A ring of 25 squares around 1/4 of a flux quantum

· · · · A · ·
· · · B C D ·
· E F G H I ·
J K L ○ M N O
P Q R S T U ·
· V W X Y · ·

A flux f = 1/4 threads the hole ○, and the lettered unit squares are field-free, with Neumann walls. Bound the lowest eigenvalue λ₁ of the continuum magnetic Laplacian.

Bounds, including those on the difference between two levels, are rounded outwards (lower ones down, upper ones up). Gaps and that difference come from the printed bounds.

For an upper bound, let ψ have constant modulus, and let its phase change only across the strips from the hole to the outside: BG and SX of length 2; JKL and MNO of length 3. They add like resistors, to Σ1/length = 5/3, so λ₁ ≤ (π/2)²/(25×5/3) ≤ 0.0593.

From below, split ψ into its means on the squares and a remainder, which costs at least π². That gives 1/λ₁ ≤ 1/a + 1/π², where a is the lowest level of the squares' graph Laplacian, with the phase π/2 on RS and WX. Less 0.0176, that matrix has these Gaussian pivots:

square | neighbours | diagonal | pivot
A | C | 0.9824 | 0.982
B | C G | 1.9824 | 1.982
C | A B D H | 3.9824 | 2.460
D | C I | 1.9824 | 1.576
E | F K | 1.9824 | 1.982
F | E G L | 2.9824 | 2.478
G | B F H | 2.9824 | 1.944
H | C G I M | 3.9824 | 2.657
I | D H N | 2.9824 | 1.661
J | K P | 1.9824 | 1.982
K | E J L Q | 3.9824 | 2.839
L | F K R | 2.9824 | 1.889
M | H N T | 2.9824 | 2.433
N | I M O U | 3.9824 | 2.660
O | N | 0.9824 | 0.606
P | J Q | 1.9824 | 1.360
Q | K P R V | 3.9824 | 2.400
R | L Q S W | 3.9824 | 2.664
S | R T X | 2.9824 | 2.607
T | M S U Y | 3.9824 | 3.000
U | N T | 1.9824 | 0.768
V | Q W | 1.9824 | 1.414
W | R V X | 2.9824 | 1.412
X | S W Y | 2.9824 | 1.356
Y | T X | 1.9824 | 0.0012

All 25 are positive, so a > 0.0176 and λ₁ ≥ 0.0175. On Crouzeix–Raviart triangles of diameter h:

h | edges | Liu's bound | linear Ritz | gap/Ritz | time
1 | 165 | 0.0191 | 0.0248 | 23% | 10 ms
1/2 | 630 | 0.0206 | 0.0230 | 10% | 30 ms
1/4 | 2460 | 0.02129 | 0.02220 | 4.1% | 50 ms
1/8 | 9720 | 0.02156 | 0.02193 | 1.7% | 0.2 s

Given Liu's bound on a higher level, Lehmann–Goerisch with quartic elements encloses two.

f | graph bound | given | λ₁ | λ₂ | strips' bound
1/10 | 0.00286 | λ₃ ≥ 0.415 | 0.003540 to 0.003542 | 0.2012 to 0.2013 | 3π²/3125 ≤ 0.00948
1/5 | 0.0112 | λ₃ ≥ 0.435 | 0.01402 to 0.01403 | 0.1771 to 0.1773 | 12π²/3125 ≤ 0.0379
1/4 | 0.0175 | λ₃ ≥ 0.446 | 0.02174 to 0.02175 | 0.1621 to 0.1623 | 3π²/500 ≤ 0.0593
3/10 | 0.0250 | λ₃ ≥ 0.458 | 0.03101 to 0.03102 | 0.1462 to 0.1463 | 27π²/3125 ≤ 0.0853
2/5 | 0.0433 | λ₃ ≥ 0.476 | 0.05368 to 0.05369 | 0.1138 to 0.1139 | 48π²/3125 ≤ 0.152
9/20 | 0.0533 | λ₃ ≥ 0.481 | 0.06653 to 0.06655 | 0.09837 to 0.09838 | 243π²/12500 ≤ 0.192
1/2 | 0.0600 | λ₃ ≥ 0.483 | 0.07632 to 0.07633 | 0.08771 to 0.08772 | 3π²/125 ≤ 0.237

At f = 1/2 they avoid crossing by 0.0113 to 0.0114, and the lower quartic state has these probabilities, in percent and uncertified:

  ·   ·   ·   · 2.1   ·   ·
  ·   ·   · 0.8 1.9 2.8   ·
  · 2.3 0.8 0.4 2.2 3.4   ·
4.7 3.8 2.8   ○ 4.0 4.7 5.3
5.4 5.2 5.2 5.7 5.7 5.6   ·
  · 6.1 6.2 6.4 6.5   ·   ·